(s + p)⊗t₁ᵤ pseudo-Jahn–Teller model with a state-dependent frequency: lowest level of a sector

A level |s⟩ (σz = −1) and three degenerate levels |i⟩ (σz = +1) are mixed by three degenerate vibrations aᵢ. Their number of quanta, N = Σaᵢ†aᵢ, has no cut-off, and in units of one quantum
H = N + 0.1σz − 0.25σzN + 1.5Σᵢ(|s⟩⟨i| + |i⟩⟨s|)(aᵢ + aᵢ†).
Enclose the lowest energy E among the states that H connects to |s⟩ with no quanta.

Bounds are rounded outwards (lower ones down, upper ones up). Gaps, misses and percentage errors come from the printed numbers.

Rotations and reflections leave one state for each N: (Σaᵢ†²)ʲ on the starting state for N = 2j, and Σaᵢ†|i⟩⟨s| on that for N = 2j+1. Raising an |s⟩ state gives Σaᵢaᵢ† = N + 3 as the squared norm, and lowering it gives N. In this chain d(n) = ⟨n|H|n⟩ and β(n) = ⟨n−1|H|n⟩², counting sites from 0.
d(2j) = 2j − 0.1 + 0.25(2j) = 2.5j − 0.1, β(2j) = 2.25(2j).
d(2j+1) = (2j+1) + 0.1 − 0.25(2j+1) = 1.5j + 0.85, β(2j+1) = 2.25(2j+3).
Thus d = −0.1, 0.85, 2.4, 2.35, 4.9, 3.85, 7.4, 5.35, … and β = 0, 6.75, 4.5, 11.25, 9, 15.75, 13.5, 20.25, ….

For any weight q > 0, a link can lower the energy by at most qψ(n)² + (β/q)ψ(n−1)², by a completed square. So H ≥ diag R, with R(n) = d(n) − q(n) − β(n+1)/q(n+1) and q(0) = 0. The weights q(2j) = 1.25(2j) and q(2j+1) = 0.75(2j+3) give
R(2j) = 2.5j − 0.1 − 1.25(2j) − 3 = −3.1,
R(2j+1) = 1.5j + 0.85 − 0.75(2j+3) − 1.8 = −3.2.
So R = −3.1, −3.2, −3.1, −3.2, −3.1, … and E ≥ R(1) = −3.2.

Now keep sites 0 to 10 exact. For the tail, q(2j) = 2j and q(2j+1) = 0.625(2j+3) give
R(2j) = 2.5j − 0.1 − 2j − 3.6 = 0.5j − 3.7,
R(2j+1) = 1.5j + 0.85 − 0.625(2j+3) − 2.25 = 0.25j − 3.275.
Beyond site 10, R(n) ≥ R(11) = −2.025 ≥ x = −3.152, so there the pivots of H − x, eliminated inwards by p(n) = d(n) − x − β(n+1)/p(n+1), are at least q(n). From q(11) = 8.125, rounding down:
p(10): 15.552 − 29.25/8.125 → 11.952
p(9): 10.002 − 22.5/11.952 → 8.119
p(8): 13.052 − 24.75/8.119 → 10.003
p(7): 8.502 − 18/10.003 → 6.702
p(6): 10.552 − 20.25/6.702 → 7.53
p(5): 7.002 − 13.5/7.53 → 5.209
p(4): 8.052 − 15.75/5.209 → 5.028
p(3): 5.502 − 9/5.028 → 3.712
p(2): 5.552 − 11.25/3.712 → 2.521
p(1): 4.002 − 4.5/2.521 → 2.216
p(0): 3.052 − 6.75/2.216 → 0.005
All are positive, so E ≥ −3.152. The state ψ = (43, −50, 42, −38, 23, −17, 8, −6, 2, −1) has Σψ² = 8480 and Σdψ² = −184.9 + 2125 + 4233.6 + 3393.4 + 2592.1 + 1112.65 + 473.6 + 192.6 + 39.6 + 6.85 = 13984.5, and the links subtract 2(2150√6.75 + 2100√4.5 + 1596√11.25 + 874√9 + 391√15.75 + 136√13.5 + 48√20.25 + 12√18 + 2√24.75) ≥ 40688.1, so ⟨H⟩ ≤ (13984.5 − 40688.1)/8480 ≤ −3.149.

The coupling lowers the level by S = d(0) − E ≈ 3.05. Each row is a separate certificate, whose pivots keep more digits than the worked ones.
last site kept | lower (pivots) | upper (chain cut there) | gap/S | time
1 | −3.43 | −2.26 | 0.38 | 2 ms
3 | −3.26 | −2.93 | 0.11 | 2 ms
5 | −3.170 | −3.109 | 0.020 | 3 ms
8 | −3.1508 | −3.1488 | 6.6e-4 | 2 ms
12 | −3.1503026 | −3.1502984 | 1.4e-6 | 3 ms
15 | −3.150301689 | −3.150301670 | 6.2e-9 | 5 ms

The bound −3.2 misses by 1.6% of S, of which 99.39% is ⟨R⟩ − R(1) and 0.61% the dropped squares. Uncertified, ⟨N⟩ ≈ 1.74 and ⟨σz⟩ ≈ 0.012.

Second-order perturbation theory about site 0 gives −0.1 − 6.75/0.95 ≈ −7.205, which is too low by 133% of S. Fourth order adds (6.75/0.95²)(6.75/0.95 − 4.5/2.5) ≈ 39.679, and the sum, 32.474, is too high by 1168% of S.

With the couplings scaled by λ, new round weights, and the miss and S taken from each row's upper bound:
λ | bound from the least R | E | its miss/S
0.25 | −0.4750 | [−0.4532, −0.4531] | 6.2%
0.5 | −1.2250 | [−1.1627, −1.1626] | 5.9%
1.5 | −6.850 | [−6.069, −6.068] | 13%
2 | −12.10 | [−10.09, −10.08] | 20%
3 | −27.10 | [−21.53, −21.52] | 26%